A one-dimensional cluster A₂B₂C with contact forces

The real line holds two bosons A of mass 4, two bosons B of mass 2 and one particle C of mass 1. H = Σpᵢ²/2mᵢ + Σgᵢⱼδ(xᵢ − xⱼ) over ten pairs (ħ = 1), where g(AA) = 2, g(AB) = −1, g(AC) = −1, g(BB) = −1 and g(BC) = −2. Is A₂B₂C stable, and where is the bottom E of its spectrum?

Decimal bounds, including those on the margin of stability, are rounded outwards (lower ones down, upper ones up). Percentages come from the printed bounds.

A pair of reduced mass μ has the cusp exp(−κ|x|), with κ = −μg: κ(AA) = −2 × 2 = −4, κ(AB) = 1 × 4/3 = 4/3, κ(AC) = 1 × 4/5 = 4/5, κ(BB) = 1 × 1 = 1 and κ(BC) = 2 × 2/3 = 4/3. So AB is bound at −½ × 4/3 × 1 = −2/3, AC is bound at −½ × 4/5 × 1 = −2/5, B₂ is bound at −½ × 1 × 1 = −1/2 and BC is bound at −½ × 4/3 × 2 = −4/3.

Hall–Post: the internal kinetic energy is the sum of the pairs' relative ones with weights (mᵢ + mⱼ)/13, and each weight divides that pair's energy. Dropping the AA repulsion leaves E ≥ −4 × (2/3)/(6/13) − 2 × (2/5)/(5/13) − (1/2)/(4/13) − 2 × (4/3)/(3/13) = −12623/600 ≥ −21.0384.

Barta: E is at least the least Hψ/ψ of any positive ψ. The product ψ of the ten cusps cancels every δ, and decays in each gap at the rate a = Σκ of the pairs spanning it. With vᵢ = −∂ᵢ ln ψ/mᵢ, the 16 orderings up to reflection have
ordering | a | v | Hψ/ψ = −Σ½mv²
AABBC | −8/15, 104/15, 33/5, 64/15 | 2/15, −28/15, 1/6, 7/6, 64/15 | −7873/450
AABCB | −8/15, 104/15, 33/5, 5 | 2/15, −28/15, 1/6, 8/5, 5/2 | −6553/450
AACBB | −8/15, 104/15, 8, 5 | 2/15, −28/15, −16/15, 3/2, 5/2 | −2411/150
ABABC | −8/15, 9/5, 33/5, 64/15 | 2/15, −7/6, −6/5, 7/6, 64/15 | −737/50
ABACB | −8/15, 9/5, 33/5, 5 | 2/15, −7/6, −6/5, 8/5, 5/2 | −1771/150
ABBAC | −8/15, 9/5, 32/15, 64/15 | 2/15, −7/6, −1/6, −8/15, 64/15 | −4993/450
ABBCA | −8/15, 9/5, 32/15, −8/15 | 2/15, −7/6, −1/6, 8/3, −2/15 | −2257/450
ABCAB | −8/15, 9/5, 9/5, 5 | 2/15, −7/6, 0, −4/5, 5/2 | −1339/150
ABCBA | −8/15, 9/5, 9/5, −8/15 | 2/15, −7/6, 0, 7/6, −2/15 | −419/150
ACABB | −8/15, 32/15, 8, 5 | 2/15, −8/3, −22/15, 3/2, 5/2 | −2459/150
ACBAB | −8/15, 32/15, 9/5, 5 | 2/15, −8/3, 1/6, −4/5, 5/2 | −5017/450
BAABC | 5, 9/5, 33/5, 64/15 | −5/2, 4/5, −6/5, 7/6, 64/15 | −3131/150
BAACB | 5, 9/5, 33/5, 5 | −5/2, 4/5, −6/5, 8/5, 5/2 | −897/50
BABAC | 5, 9/5, 32/15, 64/15 | −5/2, 4/5, −1/6, −8/15, 64/15 | −7753/450
BACAB | 5, 9/5, 9/5, 5 | −5/2, 4/5, 0, −4/5, 5/2 | −753/50
BBAAC | 5, 8, 32/15, 64/15 | −5/2, −3/2, 22/15, −8/15, 64/15 | −3371/150
The least value, in BBAAC, proves E ≥ −3371/150 ≥ −22.4734. The rate between A and AB₂C is −8/15, so ψ is not normalizable and is no trial state.

The v need not be a gradient. Squaring ∂ᵢ + mᵢvᵢ proves E ≥ −max Σ½mv² whenever the separation speeds of two neighbours, before and after their exchange, add up to at least −2g: −4 for AA, 2 for AB, 2 for AC, 2 for BB and 4 for BC. The optimum rounds to this, with v reversed and negated in mirror images.
ordering | v | Σ½mv²
AABBC | 0, −1.31, −0.12, 0.88, 3.69 | 11.02905
AABCB | 0, −1.41, −0.31, 1.29, 2.48 | 11.05475
AACBB | 0, −1.41, −1.19, 1.21, 2.21 | 11.03245
ABABC | −0.77, −1.04, −0.23, 1.1, 3.88 | 11.1104
ABACB | −0.83, −1.18, −0.28, 1.44, 2.66 | 11.0394
ABBAC | −1.01, −1.05, −0.05, 0.62, 3.77 | 11.02045
ABBCA | −1.26, −1.16, −0.16, 2.46, 1.31 | 11.0044
ABCAB | −1.13, −1.3, 0.2, 0.48, 2.51 | 11.0247
ABCBA | −1.35, −1.38, 0, 1.38, 1.35 | 11.0988
ACABB | −0.84, −2.18, −0.4, 1.29, 2.29 | 11.0156
ACBAB | −1.09, −2.36, 0.14, 0.45, 2.35 | 11.1081
BAABC | −1.52, 0.75, −1.08, 0.58, 3.15 | 11.06585
BAACB | −1.56, 0.79, −1.19, 0.64, 2.07 | 11.0037
BABAC | −2.12, −0.08, −0.05, 0.29, 3.56 | 11.0147
BACAB | −2.34, −0.17, 0, 0.17, 2.34 | 11.0668
BBAAC | −1.74, −0.74, 1.23, −0.67, 2.67 | 11.06325
In BAABC, for instance, BA has 2.27 − 0.27 = 2 with ABABC, AA has 2 × (−1.83) = −3.66, AB has 1.66 + 0.34 = 2 with BABAC and BC has 2.57 + 1.43 = 4 with BAACB. Hence E ≥ −11.1104.

For an upper bound, let the rate in a gap depend freely on the two groups that it separates: a = 2.7 for A–AB₂C, 4.7 for B–A₂BC, 3.8 for C–A₂B₂, 7 for A₂–B₂C, 4.8 for AB–ABC, 4.9 for AC–AB₂, 7.6 for B₂–A₂C and 6.3 for BC–A₂B.
ordering | probability, rounded to sum to 1 | v | Σ½mv² | contacts Σga
AABBC | 0.0534 | −0.675, −1.075, 0.35, 1.25, 3.8 | 12.13 | 5.4 − 7 − 6.3 − 7.6 = −15.5
AABCB | 0.0432 | −0.675, −1.075, 0.35, 1.6, 2.35 | 10.15 | 5.4 − 7 − 12.6 − 9.4 = −23.6
AACBB | 0.0358 | −0.675, −1.075, −0.6, 1.45, 2.35 | 11.03 | 5.4 − 7 − 15.2 − 4.7 = −21.5
ABABC | 0.0779 | −0.675, −1.05, −0.375, 1.25, 3.8 | 11.08 | −2.7 − 4.8 − 6.3 − 7.6 = −21.4
ABACB | 0.0630 | −0.675, −1.05, −0.375, 1.6, 2.35 | 9.098 | −2.7 − 4.8 − 6.3 − 9.4 = −23.2
ABBAC | 0.1002 | −0.675, −1.05, −0.05, 0.275, 3.8 | 9.388 | −2.7 − 4.8 − 4.9 − 3.8 = −16.2
ABBCA | 0.1410 | −0.675, −1.05, −0.05, 2.2, 0.675 | 5.348 | −2.7 − 4.8 − 9.8 − 2.7 = −20
ABCAB | 0.0827 | −0.675, −1.05, 0, 0.025, 2.35 | 7.538 | −2.7 − 9.6 − 4.8 − 4.7 = −21.8
ABCBA | 0.0720 | −0.675, −1.05, 0, 1.05, 0.675 | 4.028 | −2.7 − 9.6 − 9.6 − 2.7 = −24.6
ACABB | 0.0512 | −0.675, −2.2, −0.675, 1.45, 2.35 | 11.87 | −2.7 − 4.9 − 7.6 − 4.7 = −19.9
ACBAB | 0.0810 | −0.675, −2.2, 0.05, 0.025, 2.35 | 8.858 | −2.7 − 9.8 − 4.8 − 4.7 = −22
BAABC | 0.0448 | −2.35, −0.025, −0.375, 1.25, 3.8 | 14.59 | −4.7 + 9.6 − 6.3 − 7.6 = −9
BAACB | 0.0362 | −2.35, −0.025, −0.375, 1.6, 2.35 | 12.61 | −4.7 + 9.6 − 6.3 − 9.4 = −10.8
BABAC | 0.0576 | −2.35, −0.025, −0.05, 0.275, 3.8 | 12.90 | −4.7 − 4.8 − 4.9 − 3.8 = −18.2
BACAB | 0.0237 | −2.35, −0.025, 0, 0.025, 2.35 | 11.05 | −4.7 − 4.8 − 4.8 − 4.7 = −19
BBAAC | 0.0363 | −2.35, −1.45, 0.675, 0.275, 3.8 | 15.91 | −4.7 − 7.6 + 9.8 − 3.8 = −6.3
The unrounded entries give E ≤ −9.5426, and sums of 3, 8 and 24 such functions, with identical particles told apart and then symmetrized, give −9.8833, −9.9801 and −10.0098 (3.8 s).

Against E ≤ −10.0098, relative gaps are 110% for Hall–Post, 125% for Barta and 10% for the unrounded v, whose bound is −11.0456 (50 ms). Dropping the AA repulsion lowers that to −12.613. Uncertified, the optimum's multipliers (and the trial state) give probability 0.057 (0.103) to ABBCA, 0.080 (0.098) to ABBAC and 0.082 (0.087) to ABABC, the trial state's three likeliest orderings, while ⟨δ⟩ is under 0.01 (0.66) for AA, 1.99 (1.91) for AB, 1.78 (1.64) for AC, 2.10 (2.11) for BB and 2.11 (2.07) for BC.

The same bound on the fragments gives thresholds of at least −8.1148 for A + AB₂C, at least −4.7641 for B + A₂BC, at least −4.2163 for A₂ + B₂C, at least −4.1059 for C + A₂B₂, at least −3.8307 for AB + ABC, at least −2.8445 for AC + AB₂, at least −2.6781 for BC + A₂B and at least −1.4236 for B₂ + A₂C. So A₂B₂C is stable, by at least 1.8950, or about 19% of |E|.